Freezing one spin at a time: a lower bound for a C₁₂H₁₀ dication with two squares in the Hubbard model

The neutral parent is C₁₂H₁₀, with the SMILES C=CC1=C(C2=CC=C2)C(=C)C1=C. Its 12 carbons, numbered in that order, have one π orbital each, and the 13 bonds are 1–2–…–8, 9–10, 11–12, 3–11, 4–9, 5–8 and 9–11. The Hamiltonian is H = −t Σ hᵢⱼ + U Σ nᵢ↑nᵢ↓, where hᵢⱼ = Σσ (c†ᵢσ cⱼσ + h.c.) hops along a bond. Here t = 1 and U = 1, so energies are in units of t.

We bound E₀, the lowest energy of this finite lattice model with 10 π electrons, from below using only 12×12 matrices.

Bounds are rounded outwards (lower ones down, upper ones up), unless marked “about”. Gaps and percentages come from the printed numbers.

The Hückel levels are ±2.512, ±1.992, ±1.292, ±0.846, ±0.578 and 0 (twice), so 10 free electrons close a shell below a gap of 0.578. Minimizing the one-body part and the interaction separately gives about −14.44. From above, the best determinant found gives −12.2744 and a Lanczos vector of spin 0 over 627,264 determinants gives E₀ ≤ −12.4847, a correlation energy of 0.2103.

Every multiplet has a state with five electrons of each spin. Write H = H↑ + H↓, where H↑ has the up spins' one-body terms and half of the interaction. The down electrons don't move in H↑ (a Falicov–Kimball model), so its minimum is found by freezing them on five atoms, raising those by 0.5, and filling the lowest five levels. H↓ has the same minimum. There are 792 patterns, in 582 symmetry classes, and all were bounded in interval arithmetic in 0.05 s. These are the lowest eight and the highest two. A bond is cut if just one of its ends holds a frozen electron.

frozen on | equivalent patterns | bonds cut | moving electrons there | energy ≥
{1, 3, 6, 8, 12} | 1 | 9 | 1.31 | −6.4738
{1, 5, 6, 8, 12} | 1 | 5 | 1.36 | −6.4586
{1, 3, 5, 6, 8} | 1 | 7 | 1.39 | −6.4522
{3, 5, 6, 8, 12} | 1 | 7 | 1.39 | −6.4490
{1, 6, 7, 8, 12} | 1 | 4 | 1.40 | −6.4462
{1, 3, 6, 7, 8} | 1 | 6 | 1.43 | −6.4398
{5, 6, 7, 8, 12} | 1 | 2 | 1.45 | −6.4379
{3, 6, 7, 8, 12} | 1 | 6 | 1.45 | −6.4359
{4, 9, 10, 11, 12} | 1 | 3 | 2.07 | −6.0936
{2, 4, 9, 10, 11} | 1 | 6 | 2.14 | −6.0625

With {1, 3, 6, 8, 12} frozen, the filled levels are −2.390, −1.782, −1.135, −0.694 and −0.473, and the next is 0.268. Before rounding, the filled levels add up to the table's first energy, so E₀ ≥ 2×(−6.4738) = −12.9476. That closes 76% of the distance from −14.44 to the upper bound and leaves 220% of the correlation energy.

Nothing yet makes the frozen and the moving electrons share one density, as the two spins do at Sᶻ = 0 in any multiplet. Adding Σ wᵢ(nᵢ↑ − nᵢ↓) to H↑ and subtracting it from H↓ leaves H unchanged, and keeps the halves mirror images. A moving electron now pays wᵢ and a frozen one −wᵢ. The table gives mean densities per spin and atom for the pattern above, each rounded on its own, and tuned values of w, with w₁ = 0.

equivalent atoms | frozen | moving | trial state | w
1 | 1 | 0.28 | 0.42 | 0
2 | 0 | 0.59 | 0.48 | 0.05
3 | 1 | 0.32 | 0.41 | 0.01
4 | 0 | 0.52 | 0.48 | 0.05
5 | 0 | 0.45 | 0.41 | 0.01
6, 8 | 1 | 0.22 | 0.26 | −0.07
7 | 0 | 0.50 | 0.39 | −0.01
9 | 0 | 0.49 | 0.50 | 0.05
10 | 0 | 0.55 | 0.49 | 0.03
11 | 0 | 0.58 | 0.48 | 0.05
12 | 1 | 0.28 | 0.42 | 0

lowest patterns now | bonds cut | filled levels' sum ≥ | Σw over the pattern | energy ≥
{1, 3, 4, 6, 11} | 8 | −6.2377 | 0.04 | −6.2777
{1, 3, 6, 9, 12} | 10 | −6.2875 | −0.01 | −6.2775
{1, 3, 6, 9, 11} | 8 | −6.2374 | 0.04 | −6.2774
{1, 3, 4, 6, 9} | 8 | −6.2373 | 0.04 | −6.2773
{2, 4, 6, 10, 11} | 11 | −6.1666 | 0.11 | −6.2766
{1, 3, 4, 9, 11} | 5 | −6.1164 | 0.16 | −6.2764

So E₀ ≥ 2×(−6.2777) = −12.5554, and the gap shrinks by 85%, to 34% of the correlation energy. For other U and electron numbers N the same steps give:

U | N | a lowest pattern at w = 0 | bonds cut | E₀ ≥ | with tuned w | E₀ ≤ (determinant)
−4 | 10 | {2, 4, 7, 10, 11} | 11 | −27.570 | −27.437 | −25.356
0.5 | 10 | {1, 3, 6, 8, 12} | 9 | −13.647 | −13.437 | −13.356
2 | 10 | {1, 3, 6, 8, 12} | 9 | −11.784 | −11.186 | −10.123
4 | 10 | {1, 3, 6, 8, 12} | 9 | −10.132 | −9.570 | −7.413
8 | 10 | {1, 2, 7, 10, 12} | 5 | −8.737 | −8.026 | −5.278
16 | 10 | {1, 2, 7, 10, 12} | 5 | −8.081 | −7.259 | −4.672
1 | 8 | {1, 6, 8, 10} | 6 | −12.494 | −12.134 | −11.866
1 | 12 | {2, 4, 6, 8, 10, 11} | 13 | −12.222 | −12.222 | −11.650